Ground-state phase diagram of the Ising model on the body-centred tetragonal lattice

The infinite body-centred tetragonal lattice consists of the integer points (x, y, z) with all three coordinates even or all odd, with metric R² = x² + y² + 3z². Each site has a spin σ = ±1, and H = Σ J σᵢσⱼ + Σ Y σᵢσⱼσₖσₗ, counting each pair once, with couplings labelled by symmetry class. Y acts on every image of the tetrahedron (0,0,0), (2,0,0), (0,2,0), (1,1,1) (8 per site).

class | R² | example | pairs per site
1 | 4 | (0,0,0) to (2,0,0) | 2
2 | 5 | (0,0,0) to (1,1,1) | 4
4 | 12 | (0,0,0) to (0,0,2) | 1

Bound the ground-state energy per site, E₀, for all real J₁, J₂, J₄ and Y.

With spatial averages C = ⟨σᵢσⱼ⟩ and U = ⟨σᵢσⱼσₖσₗ⟩, the energy per site is E = 2J₁C₁ + 4J₂C₂ + J₄C₄ + 8YU. An inequality that holds in every state of a small cluster can be averaged over all the cluster's symmetry images. That makes it a linear constraint on these moments in any configuration, periodic or not. Below, a, b, c, … are the values on a cluster's sites, in order, and brackets give the classes of their pairs.

On the triangle a (0,0,0), b (2,0,0), c (1,1,1) [ab in class 1; ac, bc in 2], ⟨(a+b−c)²⟩ = 3 + 2C₁ − 4C₂ ≥ 1, as the sum is odd, so L₁ = 1 + C₁ − 2C₂ ≥ 0.
On the sites of L₁, (a+b+c)² ≥ 1 gives L₂ = 1 + C₁ + 2C₂ ≥ 0.
On the tetrahedron a (0,0,0), b (2,0,0), c (0,2,0), d (1,1,1), add these lines, whose means follow the arrows:
  −(ab + ac) → −2C₁
  −(bd + cd) → −2C₂
  2abcd → 2U
Over 2⁴ states the least sum is −2, so L₃ = 1 − C₁ − C₂ + U ≥ 0.
On the sites of L₃, add:
  −(ab + ac) → −2C₁
  bd + cd → 2C₂
  −2abcd → −2U
Over 2⁴ states the least sum is −2, so L₄ = 1 − C₁ + C₂ − U ≥ 0.
On a (0,0,0), b (2,0,0), c (0,2,0), d (2,2,0), e (1,1,1), add:
  ab + ac + bd + cd → 4C₁
  −2(abce + abde + acde + bcde) → −8U
Over 2⁵ states the least sum is −4, so L₅ = 1 + C₁ − 2U ≥ 0.
On the sites of L₅, add:
  ab + ac + bd + cd → 4C₁
  2(abce + abde + acde + bcde) → 8U
Over 2⁵ states the least sum is −4, so L₆ = 1 + C₁ + 2U ≥ 0.
On a (1,1,−1), b (0,0,0), c (2,0,0), d (0,2,0), e (1,1,1), add:
  −(ab + ac + ad + be + ce + de) → −6C₂
  2ae → 2C₄
  abcd + bcde → 2U
Over 2⁵ states the least sum is −2, so L₇ = 1 − 3C₂ + C₄ + U ≥ 0.
On the sites of L₇, add:
  ab + ac + ad + be + ce + de → 6C₂
  2ae → 2C₄
  −(abcd + bcde) → −2U
Over 2⁵ states the least sum is −2, so L₈ = 1 + 3C₂ + C₄ − U ≥ 0.
On the octahedron a (1,1,−1), b (0,0,0), c (2,0,0), d (0,2,0), e (2,2,0), f (1,1,1), add:
  −(ab + ac + ad + ae + bf + cf + df + ef) → −8C₂
  8af → 8C₄
  3(abcd + abce + abde + acde + bcdf + bcef + bdef + cdef) → 24U
Over 2⁶ states the least sum is −8, so L₉ = 1 − C₂ + C₄ + 3U ≥ 0.
On the sites of L₉, add:
  ab + ac + ad + ae + bf + cf + df + ef → 8C₂
  8af → 8C₄
  −3(abcd + abce + abde + acde + bcdf + bcef + bdef + cdef) → −24U
Over 2⁶ states the least sum is −8, so L₁₀ = 1 + C₂ + C₄ − 3U ≥ 0.

These, with the obvious 1 − C₄ ≥ 0, enclose a polytope with 7 vertices. As E is linear, its least value at a vertex bounds E₀ from below.

vertex | k with Lₖ = 0 | C₁ | C₂ | C₄ | U | E
I | 1, 3, 4, 5, 7, 10 | 1 | 1 | 1 | 1 | 2J₁ + 4J₂ + J₄ + 8Y
II | 2, 3, 4, 6, 8, 9 | 1 | −1 | 1 | −1 | 2J₁ − 4J₂ + J₄ − 8Y
III | 1, 2, 5, 6 | −1 | 0 | 1 | 0 | J₄ − 2J₁
IV | 3, 4, 7, 8, 9, 10 | 1 | 0 | −1 | 0 | 2J₁ − J₄
V | 1, 3, 6, 7, 9 | 0 | 1/2 | 1 | −1/2 | 2J₂ + J₄ − 4Y
VI | 2, 4, 5, 8, 10 | 0 | −1/2 | 1 | 1/2 | J₄ + 4Y − 2J₂
VII | 1, 2, 5, 6, 7, 8, 9, 10 | −1 | 0 | −1 | 0 | −2J₁ − J₄

Periodic structures realize these:
I: σ = +1 everywhere.
II: σ = −1 only where x ≡ 0 mod 2 (2-site cell).
III: σ = −1 only where x − y ≡ 0 mod 4 (2-site cell).
IV: σ = −1 only where z ≡ 0, 1 mod 4 (4-site cell).
V: σ = −1 only where x − y ≡ 0, 2 mod 8 (4-site cell).
VI: σ = −1 only where 3x − y ≡ 0, 2 mod 8 (4-site cell).
VII: σ = −1 only where x + y + z ≡ 0, 1 mod 4 (4-site cell).

As all 7 are realized, the bound is always exact. A realized vertex is a ground state wherever no adjacent vertex (in brackets) is lower, for example:
V: J₁ + J₂ + 6Y ≥ 0 (I), J₁ ≥ 3J₂ + 2Y (II), 2Y ≥ J₁ + J₂ (III), J₁ + 2Y ≥ J₂ + J₄ (IV), 2Y ≥ J₁ + J₂ + J₄ (VII).
VI: J₁ + 3J₂ + 2Y ≥ 0 (I), J₁ ≥ J₂ + 6Y (II), J₂ ≥ J₁ + 2Y (III), J₁ + J₂ ≥ J₄ + 2Y (IV), J₂ ≥ J₁ + J₄ + 2Y (VII).
VII: 2J₁ + 2J₂ + J₄ + 4Y ≥ 0 (I), 2J₁ + J₄ ≥ 2J₂ + 4Y (II), J₄ ≥ 0 (III), J₁ ≥ 0 (IV), J₁ + J₂ + J₄ ≥ 2Y (V), J₁ + J₄ + 2Y ≥ J₂ (VI).

The last table starts from the box in which each moment has its own range, and admits the Lₖ by cluster size. It counts the region's vertices and those that a structure realizes. The searches whose results were kept took 2 s.

inequalities | vertices | realized | relative volume
none | 16 | 2 | 12.0
up to 3 sites | 12 | 2 | 6.00
up to 4 sites | 12 | 2 | 3.33
up to 5 sites | 9 | 7 | 1.25
up to 6 sites | 7 | 7 | 1.00